23 + 8 + 4 unequal charges on the sphere S² with the Gaussian core exp(−3r²)

35 classical particles lie on the unit sphere in ℝ³: 23 of kind A with charge q = 1, 8 of kind B with charge q = 3 and 4 of kind C with charge q = 10. A pair at chord distance r has the energy qq′ times exp(−3r²). Enclose the lowest total energy E₀.

Bounds are rounded outwards (lower ones down, upper ones up). Unless stated otherwise, gaps come from the printed bounds.

With t = x·y = 1 − r²/2, two unit charges have f(t) = exp(6t − 6). The zonal polynomials of S² are P₁ = t, P₂ = (3t² − 1)/2, P₃ = (5t³ − 3t)/2, P₄ = (35t⁴ − 30t² + 3)/8, … By the addition theorem, Σ_ij z_i z_j P_k(t_ij) ≥ 0 for any weights z.

First take z = q. Then any h = Σ c_k P_k ≤ f with c₁, c₂, … ≥ 0 gives E₀ ≥ [7569c₀ − 495h(1)]/2, as Σq = 87 and Σq² = 495. That is the Delsarte–Yudin problem for M = 841/55 ≈ 15.291 equal particles. If their low multipoles vanished, a particle's partners would have Σ t^j = M⟨t^j⟩ − 1, with the uniform average ⟨t^j⟩, that is −1, 4.097, −1, 2.0582, −1, 1.1844, … The best h of degree m touches f at the nodes t of their Gauss or Radau rule, with weights w, and proves 247.5 Σ w f. The table uses the unrounded t and w.
m | t (w) | f(t) | lower bound
1 | −0.070 (14.29) | 0.001629 | 5
2 | −1 (3.51), 0.233 (10.78) | 6.144×10⁻⁶, 0.01003 | 26.7
3 | −0.620 (6.9), 0.443 (7.4) | 6.017×10⁻⁵, 0.03528 | 64.6
4 | −1 (1.47), −0.382 (6.9), 0.524 (5.92) | 6.144×10⁻⁶, 0.0002506, 0.05737 | 84.5
5 | −0.831 (3.23), −0.205 (5.89), 0.559 (5.17) | 1.692×10⁻⁵, 0.0007240, 0.07112 | 92.0

A single h touches f at the same t for all pairs, whatever their charges. Instead give pairs of the kinds a and b their own h_ab = c_ab + Σ G_k[a, b] P_k ≤ f. If the matrices G_k are positive semidefinite, each multipole term T_k = ½ Σ_ij q_i q_j G_k[a_i, a_j] P_k(t_ij) is nonnegative, and E is a constant plus Σ_pairs qq′(f − h_ab) + Σ T_k. A certificate of degree 3, checked in interval arithmetic, is
h_AA = 0.0386 + 0.151 P₁ + 0.149 P₂ + 0.124 P₃
h_AB = 0.0394 + 0.134 P₁ + 0.131 P₂ + 0.098 P₃
h_AC = 0.0345 + 0.094 P₁ + 0.088 P₂ + 0.051 P₃
h_BB = 0.0381 + 0.12 P₁ + 0.117 P₂ + 0.078 P₃
h_BC = 0.032 + 0.084 P₁ + 0.078 P₂ + 0.041 P₃
h_CC = 0.0245 + 0.059 P₁ + 0.053 P₂ + 0.022 P₃
The G_k pass an exact positivity test, with determinants 2.8×10⁻⁸, 2.2×10⁻⁷, 1.0×10⁻⁸. The constant is qq′c_ab for each pair, less ½q² Σ_k G_k[a, a] for each particle:
E₀ ≥ 253 × 0.0386 + 552 × 0.0394 + 920 × 0.0345 + 252 × 0.0381 + 960 × 0.032 + 600 × 0.0245 − 11.5 × 0.424 − 36 × 0.315 − 200 × 0.134 = 75.2598.

Semidefinite programs give the best certificates. The middle columns are the dual optimum's nearest shell with at least 0.05 partners, as t (partners), and are uncertified.
degree | A around A | A around B | A around C | B around B | B around C | C around C | lower bound | seconds
1 | 0.024 (22) | −0.001 (23) | −0.063 (23) | −0.026 (7) | −0.088 (8) | −0.15 (3) | 6 | 0.1
2 | 0.363 (17.67) | 0.328 (17.18) | 0.24 (16.27) | 0.293 (5.83) | 0.206 (5.57) | 0.12 (2.71) | 30.0 | 0.2
3 | 0.611 (12.62) | 0.566 (13.05) | 0.439 (8.94) | 0.524 (3.07) | 0.402 (4.17) | 0.293 (2.24) | 76.3 | 0.2
6 | 0.839 (8.42) | 0.76 (4.45) | 0.518 (5.64) | 0.709 (3.2) | 0.503 (2.01) | 0.371 (2.62) | 122.59 | 0.5
10 | 0.92 (4.56) | 0.765 (2.85) | 0.508 (1.7) | 0.753 (2.47) | 0.515 (2.83) | 0.397 (2.64) | 125.890 | 0.95
16 | 1 (0.73) | 0.761 (2.66) | 0.507 (1.74) | 0.756 (2.52) | 0.514 (2.83) | 0.397 (2.64) | 125.903 | 1.6
24 | 1 (0.71) | 0.762 (2.73) | 0.507 (1.73) | 0.756 (2.49) | 0.514 (2.83) | 0.397 (2.64) | 125.903 | 2.9

The best of 800 numerical descents has its nearest pairs in these ranges (up to four in a row).
pairs | t (partners) | energy of all such pairs
A around A | 1 to 0.68 (8.09), 0.61 to 0.48 (4), 0.4 to 0.36 (1.22), 0.26 to 0.21 (1.39) | 41.9584
A around B | 0.81 to 0.72 (4.5), 0.53 to 0.37 (4), 0.3 to 0.23 (3.5), 0.13 to 0.11 (1.5) | 33.4226
A around C | 0.55 (1), 0.06 to −0.04 (7), −0.11 (1), −0.42 to −0.47 (3.5) | 3.5861
B around B | 0.73 (1.5), 0.35 (0.5), 0.14 (1), −0.22 (1) | 11.4643
B around C | 0.55 to 0.54 (3), −0.14 (1), −0.37 (1), −0.46 (1) | 23.2553
C around C | 0.39 to 0.38 (2.5), −0.56 (0.5) | 12.6731
So 125.903 ≤ E₀ ≤ 126.360. Relative to the upper bound, the gap is 27% with a single h of degree 5, and with matrices 95% at degree 1, 76% at 2, 40% at 3, 3.0% at 6, 0.37% at 10, 0.36% at 16 and 0.36% at 24.

From unrounded values, the last gap comes from f − h on BC pairs (16%), T₃ (15%), f − h on AC pairs (12%), T₉ (10%) and other terms, each no larger (47% in all). In the degree-24 certificate, the top eigenvectors of G₁, G₂, …, times the charges, weight a C 6.77, 6.2, 5.19, 3.54, 1.25, −1.41, −3.37, −3.08 times as much as an A, against the charge ratio 10.